Quantum Max Cut on a graph with 7 vertices and 15 edges

On 7 qubits, hᵢⱼ = (1 − SWAPᵢⱼ)/2 projects on a singlet. Bound the top eigenvalue λ of Σ hᵢⱼ over the 15 edges 1–2, 1–3, 1–5, 1–6, 2–3, 2–4, 2–5, 3–4, 3–7, 4–5, 4–6, 4–7, 5–6, 5–7, 6–7.

Bounds are rounded outwards (lower ones down, upper ones up). Percentages come from the printed bounds, and the share of λ that the matching achieves is rounded down.

Any state's score bounds λ from below. A maximum cut, {1,2,4,7} | {3,5,6}, misses 1–2, 2–4, 4–7, 5–6, and scores 11/2 as a product state. Singlets on the matching 1–6, 2–4, 3–7 leave 1/4 on the other edges, and score 3 + 12/4 = 6.

From above, a star of d edges has Σh ≤ (d+1)/2, so the positive parts of 2⟨h⟩ − 1 form a fractional matching. Its dual, yᵢ + yⱼ ≥ 1 with y = 1/2 on every vertex, gives λ ≤ (15 + 3.5)/2 = 9.25.

Squares of Hermitian operators are nonnegative, and expand by h² = h and {hᵢⱼ, hᵢₖ} = (hᵢⱼ + hᵢₖ − hⱼₖ)/2. Images are under (1 3)(4 5)(6 7).
  (7 − 3(h₁₂ + h₁₃ + h₁₅ + h₁₆))² = 49 − 19.5(h₁₂ + h₁₃ + h₁₅ + h₁₆) − 4.5(h₂₃ + h₂₅ + h₂₆ + h₃₅ + h₃₆ + h₅₆), weight 4, 2 images
  (2 − (h₁₂ + h₂₃ + h₂₄ + h₂₅))² = 4 − 1.5(h₁₂ + h₂₃ + h₂₄ + h₂₅) − 0.5(h₁₃ + h₁₄ + h₁₅ + h₃₄ + h₃₅ + h₄₅), weight 40
  (8 − 3(h₁₅ + h₄₅ + h₅₆) − 4(h₂₅ + h₅₇))² = 64 − 18(h₁₅ + h₄₅ + h₅₆) − 22(h₂₅ + h₅₇) − 6(h₁₂ + h₁₇ + h₂₄ + h₂₆ + h₄₇ + h₆₇) − 4.5(h₁₄ + h₁₆ + h₄₆) − 8h₂₇, weight 3, 2 images
  (10 − 5(h₁₆ + h₄₆) − 4(h₅₆ + h₆₇))² = 100 − 42.5(h₁₆ + h₄₆) − 36(h₅₆ + h₆₇) − 12.5h₁₄ − 10(h₁₅ + h₁₇ + h₄₅ + h₄₇) − 8h₅₇, weight 2, 2 images
  (3 − 2(h₁₂ + h₁₅ + h₂₅))² = 9 − 6(h₁₂ + h₁₅ + h₂₅), weight 1, 2 images
  (3 − 2(h₂₄ + h₂₅ + h₄₅))² = 9 − 6(h₂₄ + h₂₅ + h₄₅), weight 2
The weighted sum is ≥ 0, with constant 2×4×49 + 40×4 + 2×3×64 + 2×2×100 + 2×9 + 2×9 = 1372. Dropping non-edges, each coefficient of −h should reach 180:
  1–2, 2–3: 4×19.5 + 4×4.5 + 40×1.5 + 3×6 + 6 = 180
  1–3: 2×4×19.5 + 40×0.5 = 176, short by 4
  1–5, 3–4: 4×19.5 + 40×0.5 + 3×18 + 2×10 + 6 = 178, short by 2 each
  1–6, 3–7: 4×19.5 + 3×4.5 + 2×42.5 = 176.5, short by 3.5 each
  2–4, 2–5: 4×4.5 + 40×1.5 + 3×6 + 3×22 + 6 + 2×6 = 180
  4–5: 40×0.5 + 2×3×18 + 2×2×10 + 2×6 = 180
  4–6, 5–7: 3×4.5 + 3×22 + 2×42.5 + 2×8 = 180.5
  4–7, 5–6: 4×4.5 + 3×6 + 3×18 + 2×10 + 2×36 = 182
  6–7: 2×3×6 + 2×2×36 = 180
Since h ≤ 1, λ ≤ (1372 + 15)/180 < 7.7056.

Diagonalization certifies 7.16187 ≤ λ ≤ 7.16188. Measured from the lower end, the stars are 29% off and these squares 7.6%. At level k of a hierarchy, a semidefinite program finds the best sum of squares of degree-k polynomials in Paulis or swaps:
  Pauli level 1 (12 moments): λ ≤ 9.5685, 34% off
  swap level 1 (69 moments): λ ≤ 7.3508, 2.6% off
  Pauli level 2 (69 moments): λ ≤ 7.3146, 2.1% off
  swap level 2 (125 moments, 0.6 s): λ ≤ 7.16188, <0.001% off

Uncertified ⟨h⟩ at swap level 1 (in brackets, the top eigenstate), for one edge of each symmetry class: 0.38 (0.30) on 1–2, 0.61 (0.67) on 1–3, 0.44 (0.61) on 1–5, 0.70 (0.64) on 1–6, 0.55 (0.41) on 2–4, 0.32 (0.52) on 4–5, 0.72 (0.71) on 4–6, 0.23 (0.10) on 4–7, 0.37 (0.44) on 6–7. The relaxation puts 7.798 on the 21 pairs within {1…7}, where a total spin ≥ 1/2 allows (7 − 1)(7 + 3)/8 = 7.5. That constraint alone gives 7.1739, closing 94% of the gap.

Total spin 7/2 scores 0. For each lower total spin S, the top eigenvalue, and its bound from swap level 1 with ⟨hS²⟩ = S(S+1)⟨h⟩ imposed:
  S = 5/2, irrep [6,1], dimension 7 − 1 = 6: x/2 ≈ 3.401, where x³ − 16x² + 83x − 139 = 0; bound 3.401
  S = 3/2, irrep [5,2], dimension 21 − 7 = 14: 5.790; bound 5.795
  S = 1/2, irrep [4,3], dimension 35 − 21 = 14: 7.162; bound 7.171
Only S = 1/2 has a bound reaching λ.

By the printed squares alone, the matching achieves 6/7.7056 ≥ 77.8% of λ.